Moment hierarchy for the spin-5/2 Heisenberg model on the pendant-spin hexaboride net, J = (1, 0.2, 0.6)

Spins 5/2 sit on the infinite hexaboride net with one extra site hanging from every site. Its 3D cell has twelve sites (A1 to A6, B1 to B6), and A5(1,0,0) is A5 shifted by (1,0,0) cells. Each cell's 21 bonds form three symmetry classes:
class 1, J₁ = 1: A1–A2, A1–A3, A1–A4, A1–A6, A2–A3, A2–A4, A2–A5, A3–A5, A3–A6, A4–A5, A4–A6, A5–A6 (making octahedra)
class 2, J₂ = 0.2: A1–A5(1,0,0), A2–A6(0,−1,0), A3–A4(0,0,−1) (making dimers)
class 3, J₃ = 0.6: A1–B1, A2–B2, A3–B6, A4–B5, A5–B4, A6–B3 (to the pendant sites, making dimers)
H = Σ J Sᵢ·Sⱼ counts each bond once, with ħ = 1. Bound the ground-state energy per site, e.

Bounds and proved ranges are rounded outwards (lower ends down, upper ends up), and a tiny safety margin can shift even round values. Gaps and percentages come from the printed numbers.

Let c₁, c₂, c₃ be the means of ⟨S·S⟩ over each class. Then e = c₁ + 0.05 c₂ + 0.3 c₃. Adding angular momenta shows c₃ ≥ −35/4 on a bond, c₂ + c₃ ≥ −15 on a two-arm star (A1, B1, A5(1,0,0)) and 3c₁ ≥ −51/4 on a triangle (A1, A2, A4). Multiplying by 0.25, 0.05 and 1/3 and summing gives e ≥ −7.1875.

Any state bounds e from above. These repeat a unit along the given cell vectors, perhaps with commuting or disjoint gates on top, so that interval arithmetic can evaluate them on the infinite lattice.
optimized unit | repeated by | e ≤
24 unentangled spins | (1,1,0) (1,0,1) (0,1,1) | −5.3125 + 10⁻⁶
24 spins with 42 commuting gates exp(−iθSᶻSᶻ), one a bond, in local axes | (1,1,0) (1,0,1) (0,1,1) | −5.6812
two 6-site and twelve 1-site clusters | (1,1,0) (1,0,1) (0,1,1) | −5.5882
two 6-site and twelve 1-site clusters joined by twelve 2-site gates | (1,1,0) (1,0,1) (0,1,1) | −5.7727

The matrix ⟨P†Q⟩ over any list of operators is positive semidefinite in every state. A ground state averaged over symmetries keeps its energy, so entries can be equated under translations and 48 point operations, and many vanish or coincide by spin symmetries and time reversal. Optimizing over the remaining entries, or moments, is a semidefinite program, whose dual certificate is verified in interval arithmetic. Lists are centred on A1 and B1, with 1 included, and reach is the sum of an operator's sites' distances from the centre, in bonds. For example, with A1, A2, A5(1,0,0) as sites 0 to 2, the matrix's real part, summed over components, includes
P \ Q | S₀ | S₁ | S₂ | iS₀×S₁ | iS₀×S₂
S₀ | 35/4 | c₁ | c₂ | −c₁ | −c₂
S₁ | c₁ | 35/4 | ⟨S₁·S₂⟩ | c₁ | 0
S₂ | c₂ | ⟨S₁·S₂⟩ | 35/4 | 0 | c₂
iS₀×S₁ | −c₁ | c₁ | 0 | 1225/16 − c₁ − ⟨(S₀·S₁)²⟩ | (35/4)⟨S₁·S₂⟩ − Re⟨(S₀·S₁)(S₀·S₂)⟩
iS₀×S₂ | −c₂ | 0 | c₂ | (35/4)⟨S₁·S₂⟩ − Re⟨(S₀·S₁)(S₀·S₂)⟩ | 1225/16 − c₂ − ⟨(S₀·S₂)²⟩

rung | operators added (how many at each centre) | moments | e ≥ | relative gap to −5.7727 | uncertified c₁, c₂, c₃ | seconds
1 | Sᵢ to reach 1 (7+2) | 7 | −7.4376 | 29% | −4.38, −8.75, −8.75 | <0.1
2 | Sᵢ to reach 3 (52+21) | 80 | −7.4376 | 29% | −4.38, −8.75, −8.75 | <0.1
3 | Sᵢ·Sⱼ on bonds to reach 4 (31+10) | 129 | −7.4376 | 29% | −4.38, −8.75, −8.75 | <0.1
4 | Sᵢ×Sⱼ on bonds to reach 6 (81+31) | 407 | −5.9756 | 3.5% | −3.54, −5.50, −7.21 | 0.3
5 | rank-2 SᵢSⱼ on bonds to reach 4 (31+10) | 407 | −5.9756 | 3.5% | −3.54, −5.50, −7.21 | 0.3
6 | products of spins two steps apart to reach 3 (123+15) | 1055 | −5.9139 | 2.4% | −3.49, −5.46, −7.18 | 2
7 | three-spin products to reach 2 (60+0) | 1248 | −5.8729 | 1.7% | −3.45, −5.53, −7.14 | 2
8 | Sᵢ×Sⱼ on bonds to reach 8 (180+81); products of spins two steps apart to reach 4 (288+75); three-spin products to reach 4 (232+20) | 4375 | −5.8527 | 1.4% | −3.45, −5.46, −7.11 | 52
Rank 2 is the symmetric traceless part of the tensor product, and pairs two steps apart get all three products. Three-spin products live on connected triples, as Sᵢ(Sⱼ·Sₖ) and Sᵢ·(Sⱼ×Sₖ). The levels of a two-arm star require c₂ + c₃ ≥ −15, but rungs 1, 2 and 3 have −17.50, −17.50 and −17.50. Rung 4 has −12.71.

Starting from rung 7's −5.8729, each group of operators is either dropped or extended by one shell, and the extensions' gains were used to choose rung 8:
operators | e ≥ if dropped | next reach (how many) | moments | e ≥ if extended
Sᵢ | −5.9237 | 4 (111+52) | 1716 | −5.8710
Sᵢ·Sⱼ on bonds | −5.8874 | 5 (65+27) | 1435 | −5.8727
Sᵢ×Sⱼ on bonds | −5.9290 | 7 (156+65) | 1923 | −5.8696
rank-2 SᵢSⱼ on bonds | −5.8729 | 5 (65+27) | 1435 | −5.8729
products of spins two steps apart | −5.9023 | 4 (288+75) | 2314 | −5.8656
three-spin products | −5.9139 | 3 (144+20) | 1819 | −5.8639
Dropping Sᵢ×Sⱼ on bonds costs most, 0.0561 or 56% of that rung's gap. Of the extensions that were run, that of three-spin products gains most, 0.009 or 9.0% of that rung's gap.

Rung 8 raises the −7.1875 worked out above to −5.8527, with a separate certificate that isn't printed. So −5.8527 ≤ e ≤ −5.7727, which is 0.4602 to 0.5402 below the unentangled state's −5.3125. Minimizing and maximizing a mean under rung 7 and e ≤ −5.7727 bounds it too.
symmetry-averaged mean | rung 8, uncertified | best trial state | proved range
c₁ | −3.446 | −3.425 | −3.609 to −3.189
c₂ | −5.462 | −5.257 | −6.742 to −2.897
c₃ | −7.111 | −6.950 | −7.717 to −6.329 (valid, but the solve stopped short)
S·S on A1–B4(1,0,0) (2 steps) | 5.624 | not run | 2.742 to 6.222 (valid, but the solve stopped short)
S·S on A1–A5 (2 steps) | 6.048 | not run | ≥ 5.277
S·S on A1–B4 (3 steps) | −6.074 | not run | −6.966 to −4.843 (valid, but the solve stopped short)
S·S on A1–B2(1,0,0) (3 steps) | −2.846 | not run | not run
S·S on A1–A5(1,1,0) (4 steps) | 1.300 | not run | not run

At other values of the spin S, rung 7 and a state with commuting gates, its repeating unit and angles chosen afresh for each row, give these bounds, beside the rung's uncertified means, all divided by S²:
S | e/S² ≥ | e/S² ≤ | relative gap | c₁ | c₂ | c₃ | S·S on A1–B4(1,0,0)
1/2 | −1.3483 | −1.1701 | 15% | −0.73 | −0.49 | −2.00 | 0.56
1 | −1.0891 | −1.0015 | 8.7% | −0.63 | −0.72 | −1.41 | 0.79
3/2 | −1.0045 | −0.9495 | 5.8% | −0.59 | −0.81 | −1.25 | 0.86
2 | −0.9636 | −0.9240 | 4.3% | −0.57 | −0.86 | −1.18 | 0.89
3 | −0.9240 | −0.8990 | 2.8% | −0.54 | −0.90 | −1.12 | 0.93